Local-energy lower bounds in the ¹Pᵉ sector of charges −1, −1, +3 with masses 1, 1, 0.5

Particles 1, 2 and 3 have charges −1, −1, +3 and masses 1, 1, 0.5, and move in continuous space. The first two are identical, with spin ½. With ħ = 1,
H = p₁²/2 + p₂²/2 + p₃² − 3/r₁ − 3/r₂ + 1/r₁₂,
where r₁ and r₂ are measured from particle 3 and p₃ = −p₁ − p₂.
The ¹Pᵉ sector has L = 1, even parity and symmetry in the positions of 1 and 2. It has no s orbitals, so its continuum starts at E∞ = −0.375, the 2p energy of the pair (1, 3), whose reduced mass is 1/3. Bound the bottom E₁ of its spectrum from below without knowing any higher level, with gaps relative to the binding energy B = E∞ − E₁.

Bounds and the final range are rounded outwards (lower ends down, upper ends up). Gaps come from the printed numbers.

Barta's inequality. Every function of the sector with L_z = 1 is A times a function of r₁, r₂, r₁₂, with wⱼ = xⱼ + iyⱼ and A = w₁z₂ − z₁w₂. Exchange symmetry forces a node on r₁ = r₂. Take φ = N exp(−S) with N = A(r₂² − r₁²), which needn't be normalizable. Writing ψ = φf gives ⟨H⟩ = ∫ |φ|² Σᵢ|∇ᵢf|²/(2mᵢ) + ⟨Hφ/φ⟩, so E₁ is at least the infimum of the local energy Hφ/φ = V + Σᵢ(ΔᵢS − |∇ᵢS|² + 2∇ᵢS·∇ᵢN/N)/(2mᵢ), as the kinetic energy annihilates N. The poles of the potential V cancel if S's slope in each distance is exactly that pair's reduced mass times its attraction, divided by 1 plus the order of N's zero where that pair meets, here (1/3) × 3/2 and −0.5 × 1/3. That gives S₀ = 0.5r₁ + 0.5r₂ − (1/6)r₁₂ and, with θᵢ the angle at particle i,
Hφ/φ = −7/9 + (1/12) cos θ₁ + (1/12) cos θ₂ − 0.5 cos θ₃ + (3 + 2 cos θ₃)/(r₁ + r₂),
whose last term is positive and vanishes far out. The rest is least on a straight line, since a stationary triangle would need all three cosines' coefficients to share a strict sign. With particle 1, 2 or 3 in the middle it is −23/18, −23/18 or −1/9, so E₁ ≥ −23/18. Dropping the repulsion and p₃² gives −1.625, which is worse. From above, 142 Hylleraas terms give E₁ ≤ −0.4818954, which sets the scale B ≈ 0.1069.

Cubic corrections. Take S = S₀ + P/(ℓ² + r₁² + r₂²) with ℓ = 20, where the cubic P leaves those slopes unchanged wherever two particles meet. Hφ/φ is concave in P, so the best P solves a convex problem. Its terms were dropped one at a time, always the one least missed on a sample of triangles. The table admits them in the reverse order, and gives the best bound so far:
term added | E₁ ≥ | gap/B
(r₁³ + r₂³) | −0.815 | 3.1
(r₁ + r₂)(r₁r₂ − r₁₂²) | −0.728 | 2.3
r₁₂² | −0.655 | 1.6
r₁₂³ | −0.625 | 1.3
[r₁r₂(r₁ + r₂ − r₁₂) + r₁₂(r₁² + r₂²)/2] | −0.5773 | 0.89
(r₁² + r₂²) | −0.5734 | 0.86
With all the terms, ℓ = 4 gives −0.623, ℓ = 9 gives −0.584, ℓ = 50 gives −0.654 and ℓ = 100 gives −0.727.

Certificates. Clearing denominators turns Hφ/φ − E into a polynomial of degree 12, and its Bernstein coefficients are checked to be nonnegative on boxes of size and shape that cover all triangles, however large. With P's coefficients rounded, which can cost a little,
P = −0.45(r₁³ + r₂³) proves E₁ ≥ −0.815;
P = −0.298(r₁³ + r₂³) − 0.167(r₁ + r₂)(r₁r₂ − r₁₂²) proves E₁ ≥ −0.728;
P = 3.4r₁₂² − 0.47(r₁³ + r₂³) − 0.25r₁₂³ − 0.37(r₁ + r₂)(r₁r₂ − r₁₂²) + 0.35[r₁r₂(r₁ + r₂ − r₁₂) + r₁₂(r₁² + r₂²)/2] proves E₁ ≥ −0.5783. On a few triangles, the local energy of S₀ compares as follows with that for the last P, whose three parts use the unrounded slopes:
r₁, r₂, r₁₂ | Hφ/φ for S₀ | S's three slopes | V | terms linear in S | quadratic term | Hφ/φ
7, 14, 7 | −1.040 | 0.415, 0.184, 0.0321 | −0.5000 | 0.5365 | −0.4552 | −0.4187
7, 14, 14 | −0.642 | 0.436, 0.221, 0.104 | −0.5714 | 0.4775 | −0.4477 | −0.5416
7, 14, 21 | −0.063 | 0.510, 0.309, 0.0612 | −0.5952 | 0.4200 | −0.2723 | −0.4475
7, 35, 28 | −1.159 | 0.484, −0.0183, 0.198 | −0.479 | 0.476 | −0.274 | −0.277
14, 21, 28 | −0.451 | 0.382, 0.164, 0.158 | −0.321 | 0.102 | −0.317 | −0.536
42, 56, 70 | −0.630 | 0.311, 0.0919, 0.194 | −0.111 | 0.008 | −0.246 | −0.349

What holds the cubic bound down at ℓ = 20. The dual optimum (uncertified) is a distribution over the triangles where Hφ/φ is least, here with r₁ ≤ r₂. Each row merges nearby triangles and shows the heaviest:
weight | r₁, r₂, r₁₂
35% | 4.58, 5.73, 1.15 (flat)
35% | 12.4, 35.5, 44.1
20% | infinitely large, as ≈ 0 : 1.00 : 1.00 (flat)
10% | ≈ 0, 11.1, 11.1 (flat)
< 1% | all others

Higher degrees. Take S = S₀ + P/(ℓ² + r₁² + r₂²)ⁿ, with P of degree 2n + 1 and ℓ from a coarse scan:
n | coefficients | ℓ | E₁ ≥ | gap/B | seconds
1 | 6 | 20 | −0.5734 | 0.86 | 0.8
2 | 23 | 30 | −0.48488 | 0.028 | 5
3 | 55 | 20 | −0.482162 | 0.0025 | 10
4 | 106 | 10 | −0.4819601 | 6.1e-4 | 70
So −0.4819601 ≤ E₁ ≤ −0.4818954. The binding energy lies between 0.1068954 and 0.1069601.